Ground-state bootstrap of a Kerr oscillator with one- and two-photon driving

A bosonic mode a has, with no cut-off on the number of quanta,
  H = a†²a² + 2a†a + 0.25(a† + a) + 2(a†² + a²).
Bound its lowest eigenvalue E₀ on both sides.

Bounds, including derived ones, are rounded outwards (lower ones down, upper ones up). Widths and growth factors come from the printed numbers, and keep two significant digits.

Means are taken in a ground state, averaged over complex conjugation, so they are real. The equation of motion is
  [a, H] = 2a†a² + 4a† + 2a + 0.25
For y(m, n) = ⟨a†ᵐaⁿ⟩, stationarity is the recursion
  2(m − n) y(m + 1, n + 1) − 4n y(m + 1, n − 1) + (m − n)(m + n + 1) y(m, n) + 4m y(m − 1, n + 1) − 0.25n y(m, n − 1) + 0.25m y(m − 1, n) − 2n(n − 1) y(m, n − 2) + 2m(m − 1) y(m − 2, n) = 0
Some of its first cases, as ⟨[O, H]⟩ = 0, are
  O = a: 2⟨a†a²⟩ + 6⟨a⟩ + 0.25 = 0
  O = a²: 4⟨a†a³⟩ + 6⟨a²⟩ + 8⟨a†a⟩ + 0.5⟨a⟩ + 4 = 0
  O = a†a²: 2⟨a†²a³⟩ − 4⟨a³⟩ + 12⟨a†a²⟩ − 0.25⟨a²⟩ + 0.5⟨a†a⟩ + 4⟨a⟩ = 0
  O = a³: 6⟨a†a⁴⟩ + 12⟨a³⟩ + 12⟨a†a²⟩ + 0.75⟨a²⟩ + 12⟨a⟩ = 0
No operator lowers the ground energy, so ⟨O†[H, O]⟩ ≥ 0:
  O = a: −2⟨a†²a²⟩ − 4⟨a²⟩ − 2⟨a†a⟩ − 0.25⟨a⟩ ≥ 0
  O = a†: 2⟨a†²a²⟩ + 4⟨a²⟩ + 6⟨a†a⟩ + 0.25⟨a⟩ + 2 ≥ 0
  O = a†a: −8⟨a²⟩ − 0.25⟨a⟩ ≥ 0
  O = a²: −4⟨a†³a³⟩ − 8⟨a†a³⟩ − 6⟨a†²a²⟩ − 0.5⟨a†a²⟩ − 4⟨a²⟩ ≥ 0
  O = a†²: 4⟨a†³a³⟩ + 8⟨a†a³⟩ + 30⟨a†²a²⟩ + 0.5⟨a†a²⟩ + 20⟨a²⟩ + 48⟨a†a⟩ + ⟨a⟩ + 12 ≥ 0

For a short certificate, H equals −1.81 + v†Gv, where the positive pivots of G's Gaussian elimination show that it is a sum of squares:
  v = (a², a, a†, 1), G = [1, 0, 0, 1.09; 0, 1.414, 0.91, 0.152; 0, 0.91, 0.586, 0.098; 1.09, 0.152, 0.098, 1.224], pivots ≈ 1.0, 1.4, 3.6×10⁻⁴, 0.019
So E₀ ≥ −1.81.

By themselves, squares O†O with O above degree 2 add nothing, since their leading terms can't cancel. They count in the rows that impose both ⟨O†O⟩ ≥ 0 and ⟨O†[H, O]⟩ ≥ 0. The table has the least and greatest ⟨H⟩ that the constraints allow, for all O up to a degree, from exactly checked semidefinite duals. The width between them is relative to 0.597, the best upper bound's gain over the best coherent state, whose energy is about −1.008.

constraints | free moments | lower | upper | width | seconds
squares only | 8 | −1.784 | none | — | 0.01
both, degree 2 | 7 | −1.784 | −1.228 | 0.93 | 0.02
both, degree 3 | 10 | −1.60573 | −1.518 | 0.15 | 0.05
both, degree 4 | 13 | −1.605197214 | −1.6051927 | 7.6×10⁻⁶ | 0.07
both, degree 5 | 16 | −1.605197146 | −1.605197145 | 1.7×10⁻⁹ | 0.1

A trial state with 70 oscillator states gives E₀ ≤ −1.605197145. With constraints left out at degree 4, each bound's distance from the opposite end of the best interval, [−1.605197146, −1.605197145], grows by the factor in brackets:

restriction | lower | upper
O above degree 2 only annihilates | −1.689 (×1.2×10⁶) | −1.324 (×63000)
O above degree 2 has at most one creation operator | −1.60534 (×2100) | −1.5970 (×1800)
⟨O†[H, O]⟩ ≥ 0 only to degree 3, stationarity kept | −1.605197226 (×1.2) | −1.6051921 (×1.1)
⟨O†O⟩ only to degree 3 | −1.605238 (×590) | −1.573 (×7200)

With ⟨H⟩ at most the trial state's energy, the constraints bound other means, beside uncertified values.

mean of | certified at degree 4 | an optimum with squares only
a†a | [0.61090, 0.61091] | 0.70
a†²a² | [0.92705, 0.92707] | 1.19
a† + a | [−0.08560, −0.08559] | −0.083
a†² + a² | [−1.86634, −1.86633] | −2.18

The best coherent state, rounded to a = i, gives E₀ ≤ −1.000. On the Fock states |0⟩, |1⟩, |2⟩, |3⟩, |4⟩,
  H = [0, 0.25, 2√2, 0, 0; 0.25, 2, 0.25√2, 2√6, 0; 2√2, 0.25√2, 6, 0.25√3, 4√3; 0, 2√6, 0.25√3, 12, 0.5; 0, 0, 4√3, 0.5, 20],
and the vector (1, −0.07, −0.53, 0.03, 0.17) gives E₀ ≤ −1.520. The ratio ⟨a†²a²⟩/⟨a†a⟩² is in [2.4839, 2.4842], so the quanta are bunched. The variance of a + a† is in [0.3481, 0.3482], below the vacuum's 1.